Certifying the spin gap of the anion of benzothiophene in the Hubbard model

The neutral parent is C₈H₆S, with the SMILES c1ccc2sccc2c1. Its nine heavy atoms, numbered in that order, have one π orbital each, and the 10 bonds are 1–2–…–9, 1–9 and 4–8. The Hamiltonian is H = −t Σ hᵢⱼ + Σ εᵢnᵢ + U Σ nᵢ↑nᵢ↓, where hᵢⱼ = Σσ (c†ᵢσ cⱼσ + h.c.) hops along a bond. Here t = 1 and U = 6, so energies are in units of t. The site energy εᵢ is −4 on sulfur 5, and 0 elsewhere.

For 11 π electrons in this finite lattice model, E(S) is the lowest energy with total spin S. Which spin lies lowest, and by how much?

Bounds are rounded outwards (lower ones down, upper ones up). Gaps and percentages come from the rounded numbers.

The Hückel levels are −4.491, −2.036, −1.379, −0.930, −0.636, 0.799, 1.077, 1.448 and 2.148, so 11 free electrons leave an open shell, with one in the orbital at 0.799. Atom by atom, the frontier orbital is (0.03, 0.40, −0.36, −0.12, 0.14, −0.55, 0.30, 0.31, −0.43) at 0.799.

S | multiplets | free electrons | E(S) ≤ (numerical eigenvector)
1/2 | 6,048 | −18.15 | −1.234
3/2 | 3,780 | −16.43 | −0.515
5/2 | 720 | −14.05 | 0.338
7/2 | 36 | −10.53 | 1.473

The trial states suggest Δ = E(3/2) − E(1/2) ≈ 0.719, but a positive lower bound on Δ needs a lower bound on E(3/2) above −1.234. We minimize ⟨H⟩ over moments for which ⟨A†B⟩ is a positive semidefinite matrix, and verify the dual solution in interval arithmetic. The sector enters as ⟨A†Z⟩ = 0 for Z = Σnᵢ − 11 and the total Sᶻ − S and S⁺, which annihilate a multiplet's top state. Rung 0 draws A and B from 1, cᵢσ, nᵢ, nᵢ↑nᵢ↓, cᵢ↑cᵢ↓ and the spins Sᵢ, and each later rung adds a family, all together with adjoints, spin-rotated images and i ↔ j.

rung | added | moments | seconds | E(1/2) ≥ | E(3/2) ≥ | Δ ≥ | Δ ≤
0 | – | 495 and 495 | 0.6 | −6.147 | −4.431 | −3.197 | 5.632
1 | nᵢ↓cᵢ↑ on the 9 atoms | 711 and 711 | 0.9 | −2.460 | −1.874 | −0.640 | 1.945
2 | Sᶻᵢcⱼ↑ + S⁻ᵢcⱼ↓ on the 10 bonds | 1644 and 1644 | 5.9 | −1.813 | −1.129 | 0.105 | 1.298
3 | c†ᵢσ cⱼσ′ and cᵢσ cⱼσ′ on the 10 bonds | 2907 and 2907 | 27 | −1.796 | −1.100 | 0.134 | 1.281
4 | three-site density matrices, ρ ⪰ 0 on the 13 connected triples | 4480 and 4480 | 105 | −1.606 | −0.929 | 0.305 | 1.091

Rung 2 is the first to prove Δ > 0, and the last bracket is 109% as wide as the expected gap. For the other spins, rung 1 without the condition on S⁺ gives E(S) ≥ −0.670 for all S ≥ 5/2. So the ground state is a doublet, and these bounds put every other spin at least 0.305 higher. The differences of each rung's two lower bounds, 0.586, 0.684, 0.696 and 0.677 from rung 1 on, are only estimates. At rung 2, a rotation-invariant mixture with only ⟨S²⟩ ≥ 15/4 has 825 moments and gives E(3/2) ≥ −1.866, a loss of 0.737. Keeping Sᶻ = 3/2 but dropping the condition on S⁺ gives −1.129, with no loss at these digits.

Some uncertified moments at rung 4, beside the trial states', are:

moment | S = 1/2, optimum | S = 1/2, trial | S = 3/2, optimum | S = 3/2, trial
⟨Sᶻ₁⟩ | 0.044 | −0.078 | 0.157 | 0.082
⟨Sᶻ₂⟩ | 0.084 | 0.162 | 0.162 | 0.017
⟨Sᶻ₃⟩ | 0.074 | 0.071 | 0.175 | 0.203
⟨Sᶻ₄⟩ | 0.041 | −0.035 | 0.141 | 0.147
⟨Sᶻ₅⟩ | 0.009 | 0.010 | 0.032 | 0.034
⟨Sᶻ₆⟩ | 0.111 | 0.188 | 0.348 | 0.447
⟨Sᶻ₇⟩ | 0.002 | −0.068 | 0.218 | 0.334
⟨Sᶻ₈⟩ | 0.041 | 0.099 | 0.061 | −0.065
⟨h₁₂⟩ | 0.935 | 0.917 | 0.820 | 1.007
⟨h₁₉⟩ | 0.925 | 0.969 | 0.777 | 0.624
⟨h₂₃⟩ | 0.877 | 0.710 | 0.784 | 0.832
⟨h₃₄⟩ | 0.917 | 1.021 | 0.805 | 0.695
⟨h₄₅⟩ | 0.496 | 0.467 | 0.430 | 0.350
⟨h₄₈⟩ | 0.840 | 0.802 | 0.815 | 0.912
⟨h₅₆⟩ | 0.529 | 0.477 | 0.476 | 0.433
⟨h₆₇⟩ | 0.967 | 0.981 | 0.481 | 0.196
electrons per orbital at −0.636 | 1.698 | 1.731 | 1.253 | 1.130
electrons per orbital at 0.799 | 0.829 | 1.009 | 0.955 | 0.888
electrons per orbital at 1.077 | 0.525 | 0.368 | 0.738 | 0.870
electrons per orbital at 1.448 | 0.328 | 0.369 | 0.533 | 0.576
electrons per orbital at 2.148 | 0.224 | 0.263 | 0.282 | 0.302